H in a magnetic field of 0.6 and in a tube of radius 4: a lower bound from the local energy, built term by term

An electron moves at distance r from a charge 1 fixed at the origin, and at distance ρ from the z axis. A magnetic field of strength 0.6 is parallel to z. In the symmetric gauge, and with spin left out, it adds 0.6²/8 times the squared distance from the axis. A hard wall confines it to ρ ≤ 4. E is the lowest level with angular momentum 0 about the z axis. In atomic units
  H = −∇²/2 + V, with V = 9ρ²/200 − 1/r.
A large variational calculation gives E ≈ −0.425759 (computed). The task is to prove a lower bound without a basis set.

The configurations are 0 ≤ ρ ≤ r with ρ ≤ 4. The lowest state is unique and has no nodes, so it is a function of r and ρ. With Δ = ∇²,
  |∇r|² = 1, |∇ρ|² = 1, ∇r·∇ρ = ρ/r, Δr = 2/r, Δρ = 1/ρ.

The local energy of φ = exp(−S) is
  W = Hφ/φ = V + ΔS/2 − |∇S|²/2.
For any state ψ of this form, integration by parts gives ⟨ψ|H − W|ψ⟩ = ∫|∇ψ − ψ∇φ/φ|²/2 ≥ 0, so E ≥ inf W (Barta's inequality). Here S must be finite inside the region. It may have cusps, but no kink across a surface, which would add a delta function to W. W is concave in the coefficients of S, so optimizing them is a convex problem with one constraint for each configuration, and only a few constraints are active. Adding a multiple of f to S changes W at the rate Δf/2 − ∇S·∇f. It can raise the best bound by at most its coefficient times the sum of these rates, weighted by the active constraints' Lagrange multipliers. Limits are for ε → 0⁺. Where W diverges, the constraint is that its leading coefficient is not negative, and the rates are those of that coefficient. The rates use the printed coefficients. Multipliers and optimized values are only computed. The multipliers add up to 1, apart from those where W diverges, and negligible ones are left out. “Proved” means that W ≥ the bound, with its denominators cleared, was verified rigorously for all configurations by Bernstein subdivision. Proved bounds are rounded down, and the gaps and their percentages come from the bounds and E as printed.

Start with S = αr + β ln(16 − ρ²), for which
  W = (α − 1)/r − α²/2 + 9ρ²/200 − 2β/(16 − ρ²) + 2αβρ²/(r(16 − ρ²)) − 2(β² + β)ρ²/(16 − ρ²)².
With β = −0.6 and α = 1, E ≥ −0.455 is proved, which leaves a gap of 0.029 to the computed E.
At the optimum, the active constraints are:
  (1) r = 0.93, ρ = 0.93 (perpendicular to the axis): multiplier 0.996
  (2) r = 3.5, ρ = 3.5 (perpendicular to the axis): multiplier 0.004
  (3) r = ε, ρ = 0 (at the origin, along the axis): εW → α − 1, multiplier 0.01
Constraint (1) lies on r = ρ, where
  W = (α − 1)/ρ + 9ρ²/200 − 2β/(16 − ρ²) − 2βρ²/(16 − ρ²)² − (α − 2βρ/(16 − ρ²))²/2.

Each new term comes from a scan of simple ones, with constants sized from the variational wave function. Every candidate in turn is added, with all the coefficients roughly optimized, and one is picked by how much of the gap it closes, with a penalty for a long Δf. The other candidates shown are sampled afterwards, favouring those that gain, but leaving out any that beat it or nearly tie. Pairs of the candidates shown are tried too, though some may be skipped. A pair is kept only if it looks clearly better than those tried that include the term picked and have no tiny coefficient. The search also tries dropping a term that it added earlier, or changing any constant in it. These tries are reported only when they are adopted.

Round 1. About 70 candidates are tried for a term γf, including these:
  f = ρ²/(1 + r²), Δf = 4/(1 + r²) − 14ρ²/(1 + r²)² + 8r²ρ²/(1 + r²)³.
  f = r²ρ²/(2 + r²), Δf = 4r²/(2 + r²) + 14ρ²/(2 + r²) − 22r²ρ²/(2 + r²)² + 8r⁴ρ²/(2 + r²)³.
  f = ρ²/(1 + ρ), Δf = 4/(1 + ρ) − 5ρ/(1 + ρ)² + 2ρ²/(1 + ρ)³.
  f = rρ²/(5 + r), Δf = 4r/(5 + r) + 6ρ²/(r(5 + r)) − 8ρ²/(5 + r)² + 2rρ²/(5 + r)³.
With all the coefficients optimized again:
  f | rates at (1), (2), (3) | weighted sum | best γ | bound
  ρ²/(1 + r²) | −0.78, −0.16, 0 | −0.78 | −0.019 | −0.4392
  r²ρ²/(2 + r²) | 0.80, −12, 0 | 0.75 | 0.027 | −0.4358
  ρ²/(1 + ρ) | −0.25, −1.9, 0 | −0.26 | −0.015 | −0.4496
  rρ²/(5 + r) | 0.24, −6.5, 0 | 0.21 | 0.082 | −0.4362
Keep r²ρ²/(2 + r²), so that S = αr + β ln(16 − ρ²) + γr²ρ²/(2 + r²).
With γ = 0.027, β = −0.4 and α = 1.01, E ≥ −0.4362 is proved, which leaves a gap of 0.010.
At the optimum, the active constraints are:
  (1) r = 1.48, ρ = 1.48 (perpendicular to the axis): multiplier 0.55
  (2) r = 0.66, ρ = 0 (along the axis): W = −α²/2 + 50α/33 − β/8 + 2178γ/6089 − 50/33, multiplier 0.29
  (3) r = 0.54, ρ = 0.54 (perpendicular to the axis): multiplier 0.16
Constraint (2) lies on ρ = 0, where
  W = (α − 1)/r − α²/2 − β/8 + 2γr²/(2 + r²).

Round 2. About 70 candidates are tried for a term δf, including these:
  f = ρ³/(5 + r)², Δf = 9ρ/(5 + r)² − 16ρ³/(r(5 + r)³) + 6ρ³/(5 + r)⁴.
  f = ρ²/(1 + ρ²), Δf = −4(ρ² − 1)/(1 + ρ²)³.
  f = ρ²/(r(0.5 + r)), Δf = 4/(r(0.5 + r)) − 4ρ²/(r³(0.5 + r)) − 4ρ²/(r²(0.5 + r)²) + 2ρ²/(r(0.5 + r)³).
  f = ρ²/(5 + r²), Δf = 4/(5 + r²) − 14ρ²/(5 + r²)² + 8r²ρ²/(5 + r²)³.
  f = ln(3 + r² − ρ²), Δf = 2/(3 + r² − ρ²) − 4r²/(3 + r² − ρ²)² + 4ρ²/(3 + r² − ρ²)².
With all the coefficients optimized again:
  f | rates at (1), (2), (3) | weighted sum | best δ | bound
  ρ³/(5 + r)² | −0.054, 0, 0.038 | −0.024 | −0.26 | −0.4334
  ρ²/(1 + ρ²) | −0.41, 2, −0.019 | 0.35 | 0.0067 | −0.4351
  ρ²/(r(0.5 + r)) | −0.47, 2.6, −1.9 | 0.19 | no gain (meaning under about 1% of what is left to gain)
  ρ²/(5 + r²) | −0.30, 0.37, 0.11 | −0.040 | −0.021 | −0.4349
  ln(3 + r² − ρ²) | 0.33, −0.17, 0.33 | 0.19 | 0.022 | −0.4321
Keep ln(3 + r² − ρ²), so that S = αr + β ln(16 − ρ²) + γr²ρ²/(2 + r²) + δ ln(3 + r² − ρ²).
With δ = 0.022, γ = 0.0196, β = −0.507 and α = 1.004, E ≥ −0.4324 is proved, which leaves a gap of 0.0066.
At the optimum, the active constraints are:
  (1) r = 0.9, ρ = 0 (along the axis): multiplier 0.45
  (2) r = 1.26, ρ = 1.2 (at 72° to the axis): multiplier 0.34
  (3) r = 0.55, ρ = 0.55 (perpendicular to the axis): multiplier 0.17
  (4) r = 3.4, ρ = 3.4 (perpendicular to the axis): multiplier 0.04

Round 3. About 70 candidates are tried for a term ηf, including these:
  f = ρ⁴/(5 + r), Δf = 16ρ²/(5 + r) − 10ρ⁴/(r(5 + r)²) + 2ρ⁴/(5 + r)³.
  f = rρ²/(5 + r²), Δf = 4r/(5 + r²) + 6ρ²/(r(5 + r²)) − 18rρ²/(5 + r²)² + 8r³ρ²/(5 + r²)³.
  f = r²/(5 + r), Δf = 6/(5 + r) − 6r/(5 + r)² + 2r²/(5 + r)³.
  f = ρ²/(5 + r²).
  f = rρ², Δf = 4r + 6ρ²/r. It makes ε²W → −η²/2 at r = 1/ε + 0.5, ρ = 0.5, so η = 0.
  f = ρ²/(1 + r²).
With all the coefficients optimized again:
  f | rates at (1), (2), (3), (4) | weighted sum | best η | bound
  ρ⁴/(5 + r) | 0, 0.52, 0.29, −24 | −0.73 | −0.0019 | −0.4313
  rρ²/(5 + r²) | 0.31, −0.051, 0.29, −2.0 | 0.091 | 0.014 | −0.4315
  r²/(5 + r) | 0.15, −0.015, 0.29, −1.0 | 0.072 | 0.020 | −0.4310
  ρ²/(5 + r²) | 0.34, −0.19, 0.10, −0.29 | 0.094 | 0.014 | −0.4314
  ρ²/(1 + r²) | 1.1, −0.59, −0.22, −0.17 | 0.25 | 0.0096 | −0.4308
Keep ρ²/(1 + r²), so that S = αr + β ln(16 − ρ²) + γr²ρ²/(2 + r²) + δ ln(3 + r² − ρ²) + ηρ²/(1 + r²).
With η = 0.01, δ = 0.035, γ = 0.03, β = −0.42 and α = 1, E ≥ −0.431 is proved, which leaves a gap of 0.0052.

So far, S = r − 0.42 ln(16 − ρ²) + 0.03r²ρ²/(2 + r²) + 0.035 ln(3 + r² − ρ²) + 0.01ρ²/(1 + r²)
gives E ≥ −0.431. The gap is 18% of the first one. Optimized, all the terms give −0.4308, and leaving out one that was added earlier would give:
  without r²ρ²/(2 + r²): −0.4370
  without ln(3 + r² − ρ²): −0.4357

The search went further. Those steps are left out, as each gained little or was not proved, but they did lead to a better bound. The best one proved is E ≥ −0.4304, which leaves a gap of 0.0046, and comes from
  S = 1.0001r − 0.374 ln(16 − ρ²) + 0.037r²ρ²/(2 + r²) + 0.035 ln(3 + r² − ρ²) + 0.025ρ²/(1 + r²) − 0.01ρ²/(0.5 + r).